Classical Heisenberg spins on the three-layer fcc(100) film, with J₁, J₁′ and J₁″

The infinite three-layer fcc(100) film consists of the integer points (x, y, z) with x + y + z even and z = 0, 2 (type A) or 1 (type B), with metric R² = x² + y² + z². Each site has a classical unit vector S in three dimensions, and H = Σ J Sᵢ·Sⱼ, counting each pair once, with couplings labelled by symmetry class.

class | R² | example | pairs per site
1 | 2 | (0,0,0) to (1,0,1), A–B | 8/3
1′ | 2 | (0,0,0) to (1,1,0), A–A | 4/3
1″ | 2 | (1,0,1) to (0,1,1), B–B | 2/3

Bound the ground-state energy per site, E₀, for (J₁, J₁′, J₁″) = (−4, 3, 4), (12, 9, −2), (−3, −1, 2) and (20, 13, 21).

Decimal bounds are rounded outwards (lower ones down, upper ones up). Gaps come from the printed bounds.

The Luttinger–Tisza method relaxes |S| = 1 on every site to ⟨|S|²⟩ = 1 on average. The energy is then a quadratic form in Fourier modes, so E₀ ≥ min λ(k), where λ is the lowest eigenvalue of Λ = ½ Σ J e^(ik·r), summed over the separations r from one sublattice to another. Here k·r = ux + vy, and the sublattices are those of (0,0,0), (0,0,2) and (1,0,1). The nonzero upper entries are
Λ₁₁ = Λ₂₂ = 2J₁′ cos u cos v
Λ₁₃ = Λ₂₃ = J₁(cos u + cos v)
Λ₃₃ = 2J₁″ cos u cos v

Symmetric points of the zone, with some exact eigenvalues, are:
k₁ = (0°, 0°): 2J₁′, and two more
k₂ = (180°, 0°): −2J₁″, −2J₁′ (×2)
k₃ = (90°, 90°): 0 (×3)

For (−4, 3, 4), in terms of each class's mean C = ⟨Sᵢ·Sⱼ⟩, the energy per site is E = −(32/3)C₁ + 4C₁′ + (8/3)C₁″ ≥ −52/3. A squared sum of the spins a, b, c, … of a cluster is never negative, and averaging it over the cluster's symmetry images constrains these means. Brackets give the classes of its pairs. Elaborate squares can do better than simple ones, but are listed only where they match the best bound from λ.
On the regular tetrahedron a (0,0,0), b (1,1,0), c (1,0,1), d (0,1,1) [ac, ad, bc, bd in class 1; ab in 1′; cd in 1″], ⟨|a + b − c − d|²⟩ = 4 − 8C₁ + 2C₁′ + 2C₁″, so L₁ = 2 − 4C₁ + C₁′ + C₁″ ≥ 0. So E + 20/3 = (8/3)L₁ + (4/3)(1 + C₁′) ≥ 0.
In floating point, λ = −4.3578, −8, 0 at the symmetric points. The least found is −8, at k₂. That is weaker than the bound so far. The eigenvector at (180°, 0°) would need |S|² = (0, 0, 3) on the sublattices.
Lyons and Kaplan fix ⟨|S|²⟩ on each type of site, so a shift of Λ’s diagonal that sums to zero costs unit spins nothing. Adding −2/3 on A and 4/3 on B lifts the least λ to −20/3, at k₂.
Collinear spins at azimuth k·r + φ on the site at r (one φ for each sublattice), with k = (180°, 0°), φ = (0°, 180°, 180°), all at polar angle 90° (as whenever none is given), have C = (0, −1, −1) and E = −20/3. So E₀ = −20/3. Relative to the size of the upper bound, the gaps were 160% (bonds) and 0 (squares).

For (12, 9, −2), E = 32C₁ + 12C₁′ − (4/3)C₁″ ≥ −136/3.
On the equilateral triangle a (0,0,0), b (1,1,0), c (1,0,1) [ac, bc in 1; ab in 1′], ⟨|a + b + 2c|²⟩ = 6 + 8C₁ + 2C₁′, so L₂ = 3 + 4C₁ + C₁′ ≥ 0.
On the sites of L₂, L₃ = ⟨|a + b + c|²⟩ = 3 + 4C₁ + 2C₁′ ≥ 0. So E + 76/3 = 4L₂ + 4L₃ + (4/3)(1 − C₁″) ≥ 0.
Here λ = −28.6791, −18, 0 at the symmetric points. The least found is −28.6791, at k₁. That is weaker than the bound so far. The eigenvector at (0°, 0°) would need |S|² = (0.52, 0.52, 1.96) on the sublattices.
Adding −6 on A and 12 on B lifts the least λ to −24, at k₁ and k₂. A grid of N steps along each reciprocal period misses at most B(2π/N)²/8, where B sums bounds on Λ's second derivatives in those phases. With B = 30, the grid N = 8192 (refined only where needed, in interval arithmetic) has the least λ = −24, and so proves E₀ ≥ −24.0001.
Collinear spins with k = (0°, 0°), φ = (0°, 0°, 180°) have C = (−1, 1, 1) and E = −64/3. Coplanar spins with k = (0°, 180°), φ = (0°, 180°, 180°) and polar angles (131.8°, 131.8°, 0°) have C = (−0.66653, −0.11147, 1) and E ≤ −23.9999. So −24.0001 ≤ E₀ ≤ −23.9999. The gaps were 89% (bonds), 5.6% (squares) and 0.00083% (Lyons–Kaplan, all from the grid and rounding).

For (−3, −1, 2), E = −8C₁ − (4/3)C₁′ + (4/3)C₁″ ≥ −32/3. Better, E + 8 = (4/3)L₁ + (8/3)(1 − C₁) + (8/3)(1 − C₁′) ≥ 0.
Here λ = −8, −4, 0 at the symmetric points. The least found is −8, at k₁.
Collinear spins with k = (0°, 0°), φ = (0°, 0°, 0°) have C = (1, 1, 1) and E = −8. So E₀ = −8. The gaps were 33% (bonds) and 0 (squares).

For (20, 13, 21), E = (160/3)C₁ + (52/3)C₁′ + 14C₁″ ≥ −254/3.
On the sites of L₁, ⟨|a + b + c + d|²⟩ = 4 + 8C₁ + 2C₁′ + 2C₁″, so L₄ = 2 + 4C₁ + C₁′ + C₁″ ≥ 0. So E + 94/3 = (40/3)L₄ + 4(1 + C₁′) + (2/3)(1 + C₁″) ≥ 0.
Here λ = −23.1314, −42, 0 at the symmetric points. The least found is −42, at k₂. That is weaker than the bound so far. The eigenvector at (180°, 0°) would need |S|² = (0, 0, 3) on the sublattices.
Adding −16/3 on A and 32/3 on B lifts the least λ to −94/3, at k₂.
Collinear spins with k = (180°, 0°), φ = (0°, 0°, 0°) have C = (0, −1, −1) and E = −94/3. So E₀ = −94/3. The gaps were 170% (bonds) and 0 (squares).